Closed-walk bounds for the Γ-matrix Kitaev model on a five-coordinated tetragonal net, K = (3, 3, 1)

Spins 3/2, each with five anticommuting Hermitian matrices Γ that square to 1, sit on an infinite five-coordinated tetragonal net. Its 3D cell has eight sites (A1 to A8), and A5(−1,0,−2) is A5 shifted by (−1,0,−2) cells. Each cell's 20 bonds form three symmetry classes:
class 1, K₁ = 3: A1–A4, A2–A5(−1,0,−2), A3–A6(0,1,−2), A7–A8(1,−1,0) (making dimers)
class 2, K₂ = 3: A1–A2, A1–A3, A2–A8, A3–A8, A4–A5, A4–A6, A5–A7, A6–A7 (making squares)
class 3, K₃ = 1: A1–A1(0,0,1), A2–A2(0,0,1), A3–A3(0,0,1), A4–A4(0,0,1), A5–A5(0,0,1), A6–A6(0,0,1), A7–A7(0,0,1), A8–A8(0,0,1) (making chains)
A site uses a different Γ for each of its bonds in H = Σ K ΓᵢΓⱼ. Bound the ground-state energy per site, e, without assuming a flux sector.

Bounds are rounded outwards (lower ones down, upper ones up), and any percentage after “over” down. Gaps come from the printed bounds.

Kitaev's mapping turns H into free Majorana fermions with conserved bond signs uᵢⱼ = −uⱼᵢ = ±1. For the best signs, e = −⟨|ε|⟩/2, averaged over the eigenvalues ε of Mᵢⱼ = iKuᵢⱼ. Row sums show |ε| ≤ 11. The moments μₙ = ⟨εⁿ⟩ count closed walks, and odd loops cancel against their reverses. Let w₁, w₂, w₃ be the mean product of iu around these loops, from −1 (π flux) to 1:
w₁: A1–A2–A8–A3, two squares a cell
w₂: A1–A2–A2(0,0,1)–A1(0,0,1), eight squares a cell
w₃: A1–A4–A4(0,0,1)–A1(0,0,1), four squares a cell
With ΣK² = 29 at A1,
  μ₂ = 29
  μ₄ = 1437 + 162w₁ + 72w₂ + 36w₃
  μ₆ = 83693 + 19440w₁ + 10368w₂ + 5184w₃ + 5994v
where −1 ≤ v ≤ 1 averages the 60 further loops a cell that 6 steps can trace.

Cauchy–Schwarz gives e ≥ −√μ₂/2 ≥ −2.6926. An even polynomial that touches t = |ε| from above at 4 and 7 uses more:
  116816 + 13605t² − 158t⁴ + t⁶ − 74536t = (t − 4)²(t − 7)²(149 + 22t + t²) ≥ 0.
Averaging gives 74536⟨|ε|⟩ ≤ 368008 − 6156w₁ − 1008w₂ − 504w₃ + 5994v, which is at most 381670, at w₁ = −1, w₂ = −1, w₃ = −1 and v = 1. So e ≥ −190835/74536 > −2.5604.

For a trial sector, take u = 1 along each bond as listed, but −1 on A2–A8, A4–A5, A2–A2(0,0,1), A3–A3(0,0,1), A4–A4(0,0,1) and A7–A7(0,0,1), repeated in every cell. Then w₁ = −1, w₂ = −1 and w₃ = −1, and this sector has μ₄ = 1167 and μ₆ = 52751. Hölder's inequality gives e ≤ −√(μ₂³/μ₄)/2 ≤ −2.2857, and polynomials under |ε| of degree 8 and 32 give −2.4534 and −2.5210. An uncertified band sum is −2.5214.

Any even polynomial above |ε| on [0, 11] bounds e from below once every loop is given its worst flux. A linear program picks one of each degree, and Sturm's theorem checks it. The last two columns describe the uncertified optimum, and like the gap they use the loop relations.
degree | loop types | e ≥ | with loop relations | relative gap to −2.5210 | touches at t | w₁, w₂, w₃
2 | 0 | −2.6926 | −2.6926 | 6.8% | 5.4 | –
4 | 3 | −2.6332 | −2.6332 | 4.5% | 5.0, 11.0 | −1, −1, −1
6 | 9 | −2.5593 | −2.5420 | 0.83% | 3.3, 6.9 | −1, −1, −1
8 | 39 | −2.5593 | −2.5376 | 0.66% | 3.2, 6.8, 11.0 | −1, −1, −1
10 | 245 | −2.5593 | −2.5271 | 0.24% | 2.8, 6.0, 7.5 | −0.98, −0.98, −0.98
The 7372 loop relations at degree 10 are among the linear inequalities that follow when two loops' signs fix that of a third.

The best lower bound is the table's entry for degree 10 with loop relations, from a separate polynomial that isn't printed. So −2.5271 ≤ e ≤ −2.5210. At degree 10 with the loop relations, w₁ ≥ −0.87 would force e ≥ −2.5204, so over 93% of those squares have π flux; and w₂ ≥ −0.8 would force e ≥ −2.5206, so over 90% of those squares have π flux; and w₃ ≥ −0.66 would force e ≥ −2.5208, so over 83% of those squares have π flux.